Closed-walk bounds for the Kitaev model on the Kekulé honeycomb lattice, K = (3, 2)

Spins 1/2, with their three Pauli matrices Γ, sit on the infinite Kekulé honeycomb lattice. Its 2D cell has six sites (A1 to A6), and A6(0,−1) is A6 shifted by (0,−1) cells. Each cell's nine bonds form two symmetry classes:
class 1, K₁ = 3: A1–A2, A1–A4, A2–A3, A3–A6, A4–A5, A5–A6 (making hexagons)
class 2, K₂ = 2: A1–A6(0,−1), A2–A5(1,−1), A3–A4(1,0) (making dimers)
A site uses a different Γ for each of its bonds in H = Σ K ΓᵢΓⱼ. Bound the ground-state energy per site, e, without assuming a flux sector.

Bounds are rounded outwards (lower ones down, upper ones up), and any percentage after “over” down. Gaps come from the printed bounds.

Kitaev's mapping turns H into free Majorana fermions with conserved bond signs uᵢⱼ = −uⱼᵢ = ±1. For the best signs, e = −⟨|ε|⟩/2, averaged over the eigenvalues ε of Mᵢⱼ = iKuᵢⱼ. Row sums show |ε| ≤ 8. The moments μₙ = ⟨εⁿ⟩ count closed walks, and odd loops cancel against their reverses. Let w₁, w₂, w₃, w₄ be the mean product of iu around these loops, from −1 (π flux) to 1:
w₁: A1–A2–A3–A6–A5–A4, one hexagon a cell
w₂: A1–A4–A3(−1,0)–A2(−1,0)–A5(0,−1)–A6(0,−1), two hexagons a cell
w₃: A1–A2–A3–A6–A5–A4–A3(−1,0)–A2(−1,0)–A5(0,−1)–A6(0,−1), six decagons a cell
w₄: A1–A2–A5(1,−1)–A4(1,−1)–A3(0,−1)–A6(0,−1)–A5(0,−1)–A2(−1,0)–A3(−1,0)–A4, three decagons a cell
With ΣK² = 22 at A1,
  μ₂ = 22
  μ₄ = 790
  μ₆ = 32788 + 1458w₁ + 864w₂
  μ₈ = 1462918 + 151632w₁ + 107136w₂
  μ₁₀ = 68210332 + 11379690w₁ + 9119520w₂ + 349920w₃ + 116640w₄

Cauchy–Schwarz gives e ≥ −√μ₂/2 ≥ −2.3453. An even polynomial that touches t = |ε| from above at 3 and 7 uses more:
  53361 + 9223t² − 137t⁴ + t⁶ − 42000t = (t − 3)²(t − 7)²(121 + 20t + t²) ≥ 0.
Averaging gives 42000⟨|ε|⟩ ≤ 180825 + 1458w₁ + 864w₂, which is at most 183147, at w₁ = 1 and w₂ = 1. So e ≥ −61049/28000 > −2.1804.

For a trial sector, take u = 1 along each bond as listed, but −1 on A1–A2 and A3–A6, repeated in every cell. Then w₁ = 1, w₂ = 1, w₃ = 1 and w₄ = 1, and this sector has μ₄ = 790 and μ₆ = 35110. Hölder's inequality gives e ≤ −√(μ₂³/μ₄)/2 ≤ −1.8356, and polynomials under |ε| of degree 8, 12, 16, 20 and 60 give −2.0571, −2.1165, −2.1353, −2.1433 and −2.1512. An uncertified band sum is −2.1513.

Any even polynomial above |ε| on [0, 8] bounds e from below once every loop is given its worst flux. A linear program picks one of each degree, and Sturm's theorem checks it. The last two columns describe the uncertified optimum, and like the gap they use the loop relations.
degree | loop types | e ≥ | with loop relations | relative gap to −2.1512 | touches at t | w₁, w₂, w₃, w₄
2 | 0 | −2.3453 | −2.3453 | 9.0% | 4.7 | –
4 | 0 | −2.2258 | −2.2258 | 3.5% | 3.8, 8.0 | –
6 | 2 | −2.1795 | −2.1795 | 1.3% | 3.2, 6.9 | 1, 1
8 | 2 | −2.1667 | −2.1667 | 0.72% | 2.9, 6.2, 8.0 | 1, 1
10 | 4 | −2.1599 | −2.1599 | 0.40% | 2.6, 5.4, 7.5 | 1, 1, 1, 1
12 | 5 | −2.1577 | −2.1566 | 0.25% | 2.5, 4.8, 7.0, 8.0 | 1, 1, 1, 1
14 | 14 | −2.1566 | −2.1545 | 0.15% | 2.3, 4.2, 6.4, 7.7 | 1, 1, 1, 1
16 | 21 | −2.1566 | −2.1534 | 0.10% | 2.1, 3.9, 6.0, 7.4, 8.0 | 1, 1, 1, 1
18 | 57 | −2.1566 | −2.1527 | 0.070% | 2.0, 3.6, 5.5, 6.9, 7.8 | 1, 1, 1, 1
20 | 107 | −2.1566 | −2.1523 | 0.051% | 1.9, 3.4, 5.1, 6.5, 7.6, 8.0 | 1, 1, 1, 1
The 8036 loop relations at degree 20 are among the linear inequalities that follow when two loops' signs fix that of a third.

The best lower bound is the table's entry for degree 20 with loop relations, from a separate polynomial that isn't printed. So −2.1523 ≤ e ≤ −2.1512. At degree 20 with the loop relations, w₁ ≤ 0.97 would force e ≥ −2.1510, so over 98% of those hexagons have zero flux; and w₂ ≤ 0.92 would force e ≥ −2.1511, so over 96% of those hexagons have zero flux; and w₃ ≤ 0.92 would force e ≥ −2.1511, so over 96% of those decagons have zero flux. Only w₁, w₂ and w₃ were tested in this way.